Temple and Schur bounds for Cu₃Ni₂ as an edge-capped square

Sites 1, 2 are Ni²⁺ (s = 1); sites 3, 4, 5 are Cu²⁺ (s = 1/2). H = Σ J Sᵢ·Sⱼ over 6 bonds (model values, cm⁻¹):
J = 40 on 1–5, 2–5
J = 20 on 1–4, 2–3, 3–4
J = −8 on 1–2
Bound E(S), the lowest energy of total spin S, and find the ground state's spin.

Bounds are rounded outwards (lower ones down, upper ones up), and the squared elements w and the terms of Schur's sum are rounded up. Errors and differences come from the printed numbers.

With S(…) summing spins, H is H₀ = −8 S₁·S₂ + 40 S(1,2)·S₅ + 20 S₃·S₄ plus V = 20 S₁·S₄ + 20 S₂·S₃. If S(1,2), S(1,2,5) and S(3,4) have spins a, b and c, H₀ has Kambe's levels ε = −24 a(a+1) + 20 b(b+1) + 10 c(c+1) − 14. Piece by piece,
  20 S₁·S₄ ≥ −20×(1/2)×(1 + 1) = −20
  20 S₂·S₃ ≥ −20×(1/2)×(1 + 1) = −20
So V ≥ −20 − 20 = −40.

By Weyl, a sector's nth level is at least its nth ε − 40; ρ is this bound for n = 2. Its first Kambe state has ⟨H⟩ = η ≥ E, where each bond of V adds J × projection factors × the dot product of the groups it joins. V's squared elements w to other states follow from 6j symbols, and only nonzero ones are listed. Temple gives E ≥ η − Σw/(ρ − η) if η < ρ. The Schur complement gives E ≥ L if L < ρ and Σ w/(ε − 40 − L) ≤ η − L.

S = 1/2, 6 multiplets: (a, b, c) = (2, 3/2, 1) at ε = −63, (1, 1/2, 0) at −47, (1, 1/2, 1) at −27, (0, 1/2, 0) at 1, …
  η = −63 + 20×(3/5)×(1/2)×(−5/2) + 20×(3/5)×(1/2)×(−5/2) = −93, and ρ = −87.
  To (1, 1/2, 0) at −47: w = (20 + 20)²×5/24 < 333.4
  Temple: E ≥ −93 − 333.4/6 ≥ −148.57, worse than Weyl's −103.
  Schur: L = −108.51 works, as 333.4/21.51 ≤ 15.5 ≤ 15.51. Weyl's −103 is better.

S = 3/2, 7 multiplets: (a, b, c) = (2, 3/2, 0) at ε = −83, (2, 3/2, 1) at −63, (1, 1/2, 1) at −27, (1, 3/2, 0) at 13, …
  η = −83 + 0 + 0 = −83, and ρ = −103.
  To (1, 1/2, 1) at −27: w = (20 + 20)²×5/48 < 166.7
  To (1, 3/2, 1) at 33: w = (20 + 20)²×1/48 < 33.34
  Temple fails, as η ≥ ρ.
  Schur: L = −103.01 works, as 166.7/36.01 + 33.34/96.01 ≤ 4.63 + 0.348 = 4.978 ≤ 20.01. Only L < ρ stops L from rising, although V doesn't couple the first state to the second.

S = 5/2, 4 multiplets: (a, b, c) = (2, 3/2, 1) at ε = −63, (2, 5/2, 0) at 17, (1, 3/2, 1) at 33, (2, 5/2, 1) at 37.
  η = −63 + 20×(3/5)×(1/2)×(3/2) + 20×(3/5)×(1/2)×(3/2) = −45, and ρ = −23.
  To (2, 5/2, 1) at 37: w = (20 + 20)²×7/200 = 56
  Temple: E ≥ −45 − 56/22 ≥ −47.55.
  Schur: L = −46.3 works, as 56/43.3 ≤ 1.294 ≤ 1.3.

Diagonalization certifies −99.6135 ≤ E(1/2) ≤ −99.6134. Errors from that upper end, relative to η − E ≈ −93 + 99.6134 = 6.6134, with Schur and Ritz keeping the lowest Kambe states exactly:
  Weyl: ≥ −103 (51%)
  Temple: ≥ −148.57 (740%)
  1 state: ≥ −108.51 (135%), ≤ −93 (100%)
  2 to 3 states: ≥ −99.75 (2.1%), ≤ −99.36 (3.8%)
  5 states: ≥ −99.6135 (<0.01%), ≤ −99.6134 (<0.01%)
Second-order perturbation theory, −93 − 333.4/16 ≈ −113.84, is too low by 215% of η − E.

For other spins Weyl gives E(7/2) ≥ −3 from (2, 5/2, 1). That leaves S = 1/2 and 3/2 open. With every sector diagonalized, E(1/2) ≤ −99.6134 and any other spin has E ≥ −85.716, so 1/2 is lowest, by at least 13.8974 cm⁻¹.